Two-electron density-matrix bounds for AsH⁻, (7e, 5o)

The bond length is set to 1.55 Å. H is the Coulomb Hamiltonian of 7 electrons in the 5 natural orbitals of a ²B₁ CASSCF/cc-pVDZ solution, with 14 inner orbitals (7 a₁, 1 a₂, 3 b₁, 3 b₂) kept full. This finite model is defined by its integrals in double precision, and its lower bounds say nothing about the continuum.

Orbitals (C2v labels; main atomic weights):
1 (b₂): As 4pπ
2 (a₁): As 4sσ
3 (a₁): σ; H 1s 50%, As 4p 49%
4 (b₁): As 4pπ
5 (a₁): σ*; As 4p 48%, H 1s 43%

The determinant Φ with occupations |22210⟩ and unpaired spins up lies at −2234.7059 hartree. E is H's lowest doublet eigenvalue, in millihartree (mEh) from there, and −E will be called the correlation energy. How closely does each positivity condition bound E, and what does it forbid?

Energy bounds are rounded outwards (lower ones down, upper ones up). The gaps and percentages that follow come from the printed numbers, and are rounded up where marked ≤.

⟨H⟩ is linear in the one- and two-electron density matrices (the moments), so its minimum under conditions that every state obeys is a lower bound, here certified in interval arithmetic. The minimizing moments are called the optimum. With annihilators a, occupations n = a†a and their total N, ⟨B†B⟩ ≥ 0 for any linear combination B of monomials aa (D), a†a† (Q) or a†a (G). With S_z = S = 1/2, the sum rules are ⟨X(N↑ − 4)⟩ = ⟨X(N↓ − 3)⟩ = ⟨XS₊⟩ = 0 for X = 1 or a†a. They fix 6 ↑↑, 12 ↑↓ and 3 ↓↓ electron pairs, and 0, 2 and 1 hole pairs. The 165 distinct moments fill blocks of these sizes.
operators | A₁ | A₂ | B₁ | B₂
D, Q, ΔS_z = 0 | 11 | 2 | 6 | 6
D, Q, ΔS_z = ±1 | 3 | 1 | 3 | 3
G, ΔS_z = 0 | 22 | 4 | 12 | 12
G, ΔS_z = ±1 | 11 | 2 | 6 | 6

H couples Φ by V = 127 mEh to a function with occupations |22012⟩ that lies Δ = 1024 above it, so those two alone reach about Δ/2 − √(V² + Δ²/4) = −16. Full CI (10 ²B₁ functions) gives a state Ψ with the leading weights |22210⟩ 0.983, |22012⟩ 0.014, |21211⟩ 0.0013, |22111⟩ 0.00069, |20212⟩ 0.00052, |02212⟩ 0.00024 and occupations 2.000, 1.998, 1.971, 1.000, 0.032. Ψ proves E ≤ −17.9276 and is numerically exact, so a lower bound's gap to that is its own slack.

In the ladder, Pauli caps each spin orbital at one electron. An eigenvalue is the least value of a condition's mean square over B with coefficients of norm 1, and the last column has those below −10⁻⁵ of the next two conditions, at each optimum.
conditions | E ≥ | gap | gap over −E | seconds | eigenvalues
D | −2379 | 2361.0724 | 13170% | 0.04 | Q −2.5, G −8.8
D+Pauli | −1077 | 1059.0724 | 5907% | 0.04 | Q −1.0, G −3.6
DQ | −19.811 | 1.8834 | 11% | 0.06 | G −0.010
DG | −20.80 | 2.8724 | 16% | 0.09 | Q −0.016
DQG | −17.9277 | 0.0001 | ≤ 0.00056% | 0.1 | –

D alone lets orbital 3 [σ] hold 3.43 electrons, and Pauli closes 55% of the D gap.

The D+Pauli optimum violates Q, for example on orbitals 3 [σ] and 4 [As 4pπ]. For B = a†₃↑a†₄↑, B†B = (1−n₃↑)(1−n₄↑) = 1 − n₃↑ − n₄↑ + n₃↑n₄↑ has the rounded mean 0.000 in Ψ, but −0.883 in that optimum. In all, Q closes 99.8% of the D+Pauli gap. Imposing this inequality alone gives E ≥ −1075, or 0.2% of the gain from Q. All of Q on these 2 orbitals gives E ≥ −1066, or 1.0% of that gain.

The DQ optimum violates G, for example on orbital 5 [σ*]. For B = a†₅↑a₅↓, B†B = (1−n₅↑)n₅↓ = n₅↓ − n₅↑n₅↓ has the rounded mean 0.000 in Ψ, but −0.005 in that optimum. In all, G closes 99.99% of the DQ gap. Imposing this inequality alone gives E ≥ −19.094, or 38% of the gain from G.

The DG optimum violates Q, for example on orbitals 3 [σ] and 5 [σ*]. For B = a†₃↑a†₅↑, B†B = (1−n₃↑)(1−n₅↑) = 1 − n₃↑ − n₅↑ + n₃↑n₅↑ has the rounded mean 0.000 in Ψ, but −0.003 in that optimum. In all, Q closes 99.997% of the DG gap. Imposing this inequality alone gives E ≥ −20.43, or 13% of the gain from Q. All of Q on these 2 orbitals gives E ≥ −20.02, or 27% of that gain.

The optima's moments, here and above, are uncertified. In this selection, n with no arrow counts both spins.
rounded mean of | Ψ | DQG | DQ
n₁ | 2.000 | 2.000 | 1.996
n₂ | 1.998 | 1.998 | 1.994
n₃ | 1.971 | 1.971 | 1.969
n₄ | 1.000 | 1.000 | 1.008
n₅ | 0.032 | 0.032 | 0.033
a†₅↑a†₅↓a₃↓a₃↑ | −0.119 | −0.119 | −0.124
a†₅↑a†₅↓a₂↓a₂↑ | −0.023 | −0.023 | −0.032
a†₅↑a†₅↓a₁↓a₁↑ | −0.015 | −0.015 | −0.028

So −17.9277 ≤ E ≤ −17.9276.